Temple and Schur bounds for V₅ as an edge-capped square

Sites 1, 2 are V³⁺ (s = 1); sites 3, 4, 5 are V⁴⁺ (s = 1/2). H = Σ J Sᵢ·Sⱼ over 6 bonds (model values, cm⁻¹):
J = 180 on 3–4
J = 60 on 1–5, 2–5
J = 40 on 1–4
J = 30 on 2–3
J = 10 on 1–2
Bound E(S), the lowest energy of total spin S, and find the ground state's spin.

Bounds are rounded outwards (lower ones down, upper ones up), and the squared elements w and the terms of Schur's sum are rounded up. Errors and differences come from the printed numbers.

With S(…) summing spins, H is H₀ = 10 S₁·S₂ + 60 S(1,2)·S₅ + 180 S₃·S₄ plus V = 40 S₁·S₄ + 30 S₂·S₃. If S(1,2), S(1,2,5) and S(3,4) have spins a, b and c, H₀ has Kambe's levels ε = −25 a(a+1) + 30 b(b+1) + 90 c(c+1) − 177.5. Piece by piece,
  40 S₁·S₄ ≥ −40×(1/2)×(1 + 1) = −40
  30 S₂·S₃ ≥ −30×(1/2)×(1 + 1) = −30
So V ≥ −40 − 30 = −70.

By Weyl, a sector's nth level is at least its nth ε − 70; ρ is this bound for n = 2. Its first Kambe state has ⟨H⟩ = η ≥ E, where each bond of V adds J × projection factors × the dot product of the groups it joins. V's squared elements w to other states follow from 6j symbols, and only nonzero ones are listed. Temple gives E ≥ η − Σw/(ρ − η) if η < ρ. The Schur complement gives E ≥ L if L < ρ and Σ w/(ε − 70 − L) ≤ η − L.

S = 3/2, 7 multiplets: (a, b, c) = (2, 3/2, 0) at ε = −215, (1, 3/2, 0) at −115, (2, 3/2, 1) at −35, (1, 1/2, 1) at −25, …
  η = −215 + 0 + 0 = −215, and ρ = −185.
  To (2, 3/2, 1) at −35: w = (40 − 30)²×27/80 = 33.75
  To (1, 1/2, 1) at −25: w = (40 + 30)²×5/48 < 510.5
  To (1, 3/2, 1) at 65: w = (40 + 30)²×1/48 < 102.1
  To (2, 5/2, 1) at 115: w = (40 − 30)²×3/80 = 3.75
  Temple: E ≥ −215 − 650.1/30 ≥ −236.67.
  Schur: L = −219.88 works, as 33.75/114.88 + 510.5/124.88 + 102.1/214.88 + 3.75/264.88 ≤ 0.294 + 4.088 + 0.476 + 0.015 = 4.873 ≤ 4.88.

S = 1/2, 6 multiplets: (a, b, c) = (1, 1/2, 0) at ε = −205, (0, 1/2, 0) at −155, (2, 3/2, 1) at −35, (1, 1/2, 1) at −25, …
  η = −205 + 0 + 0 = −205, and ρ = −225.
  To (2, 3/2, 1) at −35: w = (40 + 30)²×5/24 < 1021
  To (1, 1/2, 1) at −25: w = (40 − 30)²×1/12 < 8.334
  To (0, 1/2, 1) at 25: w = (40 + 30)²×1/6 < 816.7
  To (1, 3/2, 1) at 65: w = (40 − 30)²×1/24 < 4.167
  Temple fails, as η ≥ ρ.
  Schur: L = −225.01 works, as 1021/120.01 + 8.334/130.01 + 816.7/180.01 + 4.167/220.01 ≤ 8.508 + 0.065 + 4.537 + 0.019 = 13.129 ≤ 20.01. Only L < ρ stops L from rising, although V doesn't couple the first state to the second.

Diagonalization certifies −218.0247 ≤ E(3/2) ≤ −218.0246. Errors from that upper end, relative to η − E ≈ −215 + 218.0246 = 3.0246, with Schur and Ritz keeping the lowest Kambe states exactly:
  Weyl: ≥ −285 (2214%)
  Temple: ≥ −236.67 (616%)
  1 state: ≥ −219.88 (61%), ≤ −215 (100%)
  2 states: ≥ −219.88 (61%), ≤ −215.00 (100%)
  3 states: ≥ −219.84 (60%), ≤ −215.21 (93%)
  5 states: ≥ −218.100 (2.5%), ≤ −217.74 (9.4%)
  6 states: ≥ −218.0254 (0.026%), ≤ −218.0162 (0.28%)
Second-order perturbation theory, −215 − 33.75/180 − 510.5/190 − 102.1/280 − 3.75/330 ≈ −218.25, is too low by 7.5% of η − E.

For other spins Weyl gives E(5/2) ≥ −135 from (2, 5/2, 0), E(7/2) ≥ 45 from (2, 5/2, 1). That leaves S = 1/2 and 3/2 open. With every sector diagonalized, E(3/2) ≤ −218.0246 and any other spin has E ≥ −216.366, so 3/2 is lowest, by at least 1.6586 cm⁻¹.